A one-dimensional mixture of two Bose gases and one Fermi gas with contact repulsion

Spinless particles fill an infinite line, with ħ = 1, total density 1 and pair potentials λc δ(x − x′). We bound the ground-state energy per particle, E, at λ = 0.02, 0.1, 0.5 and 2.

Species | Density | Mass | c with A | c with B | c with C
A (boson) | 0.2 | 1 | 5 | 4 | 0
B (boson) | 0.3 | 1 | 4 | 4 | 3
C (fermion) | 0.5 | 1 | 0 | 3 | –

Bounds on E and e(γ) are rounded outwards (lower ones down, upper ones up). Gaps come from the printed numbers.

A Lieb–Liniger gas of density n, inverse mass μ and coupling g has the energy density μn³e(γ)/2, with γ = g/(μn). Here e rises from γ at weak coupling to π²/3, and is enclosed from its integral equation, at the unrounded γ. The lowest state of any symmetry is bosonic, so this is a lower bound for any set of species that share μ and g. Split H into such pieces, where the μ's of those that hold a species add to at most its 1/mass, and the g's of those that hold a pair to at most its λc. The pieces' energies add to a lower bound. Like fermions never meet, so their coupling counts as ∞.

λ | Piece | n | μ | g | γ | e(γ) ≥ | Energy
0.02 | AB | 0.5 | 0.93 | 0.08 | 0.172 | 0.143669 | 0.008351
0.02 | A | 0.2 | 0.07 | 0.02 | 1.43 | 0.832790 | 0.000233
0.02 | C | 0.5 | 1 | ∞ | ∞ | 3.28986 | 0.205616
So E ≥ 0.2142. Unused coupling: BC 0.06.
0.1 | AB | 0.5 | 0.96 | 0.4 | 0.833 | 0.5547 | 0.0333
0.1 | A | 0.2 | 0.04 | 0.1 | 12.5 | 2.461 | 0.0004
0.1 | C | 0.5 | 1 | ∞ | ∞ | 3.289 | 0.2056
So E ≥ 0.239. Unused coupling: BC 0.3.
0.5 | AB | 0.5 | 0.56 | 0.5 | 1.79 | 0.9733 | 0.0341
0.5 | BC | 0.8 | 0.435 | 1.5 | 4.31 | 1.646 | 0.1833
0.5 | A | 0.2 | 0.44 | 2 | 22.7 | 2.783 | 0.0049
0.5 | C | 0.5 | 0.565 | ∞ | ∞ | 3.289 | 0.1161
So E ≥ 0.338. Unused coupling: AB 1.5.
2 | AB | 0.5 | 0.1 | 2 | 40.0 | 2.984 | 0.0187
2 | BC | 0.8 | 0.897 | 6 | 8.36 | 2.179 | 0.5004
2 | A | 0.2 | 0.9 | 8 | 44.4 | 3.013 | 0.0108
2 | C | 0.5 | 0.103 | ∞ | ∞ | 3.289 | 0.0212
So E ≥ 0.551. Unused coupling: AB 6.

From above, a group of species shares one Lieb–Liniger wavefunction, with μ averaged over its particles and g over its pairs. Groups that overlap are independent, and add the mean field λc n n′ for each two of their species. Separate domains divide the line; n is then the density inside one, and its energy is weighted by its share.

λ | Group | Domain (share) | n | μ | g | γ | e(γ) ≤ | Energy
0.02 | AB | 1 (1) | 0.5 | 1 | 0.0832 | 0.166 | 0.1394 | 0.00871
0.02 | C | 1 (1) | 0.5 | 1 | ∞ | ∞ | 3.290 | 0.20563
Mean field adds 0.00900, so E ≤ 0.2234.
0.1 | AB | 1 (1) | 0.5 | 1 | 0.416 | 0.832 | 0.5541 | 0.0346
0.1 | C | 1 (1) | 0.5 | 1 | ∞ | ∞ | 3.290 | 0.2056
Mean field adds 0.0450, so E ≤ 0.286.
0.5 | AB | 1 (1) | 0.5 | 1 | 2.08 | 4.16 | 1.617 | 0.1011
0.5 | C | 1 (1) | 0.5 | 1 | ∞ | ∞ | 3.290 | 0.2056
Mean field adds 0.2250, so E ≤ 0.532.
2 | A | 1 (0.67) | 20/67 | 1 | 10 | 33.5 | 2.931 | 0.0261
2 | C | 1 (0.67) | 50/67 | 1 | ∞ | ∞ | 3.290 | 0.4581
2 | B | 2 (0.33) | 10/11 | 1 | 8 | 8.80 | 2.219 | 0.2751
So E ≤ 0.760.

Method | λ = 0.02 | λ = 0.1 | λ = 0.5 | λ = 2
E ≥, pieces of one species (0.02 s per λ) | 0.2099 | 0.221 | 0.242 | 0.256
E ≥, pieces of up to two species (0.04 s) | 0.2142 | 0.239 | 0.338 | 0.551
E ≥, pieces of up to three species (0.04 s) | 0.2142 | 0.239 | 0.338 | 0.551
E ≤, all independent | 0.2238 | 0.291 | 0.588 | 1.637
E ≤, one group | 1.6450 | 1.645 | 1.645 | 1.645
E ≤, all apart | 0.3512 | 0.543 | 0.933 | 1.338
E ≤, best grouping | 0.2234 | 0.286 | 0.532 | 0.760
best gap/upper bound | 4.1% | 16% | 36% | 28%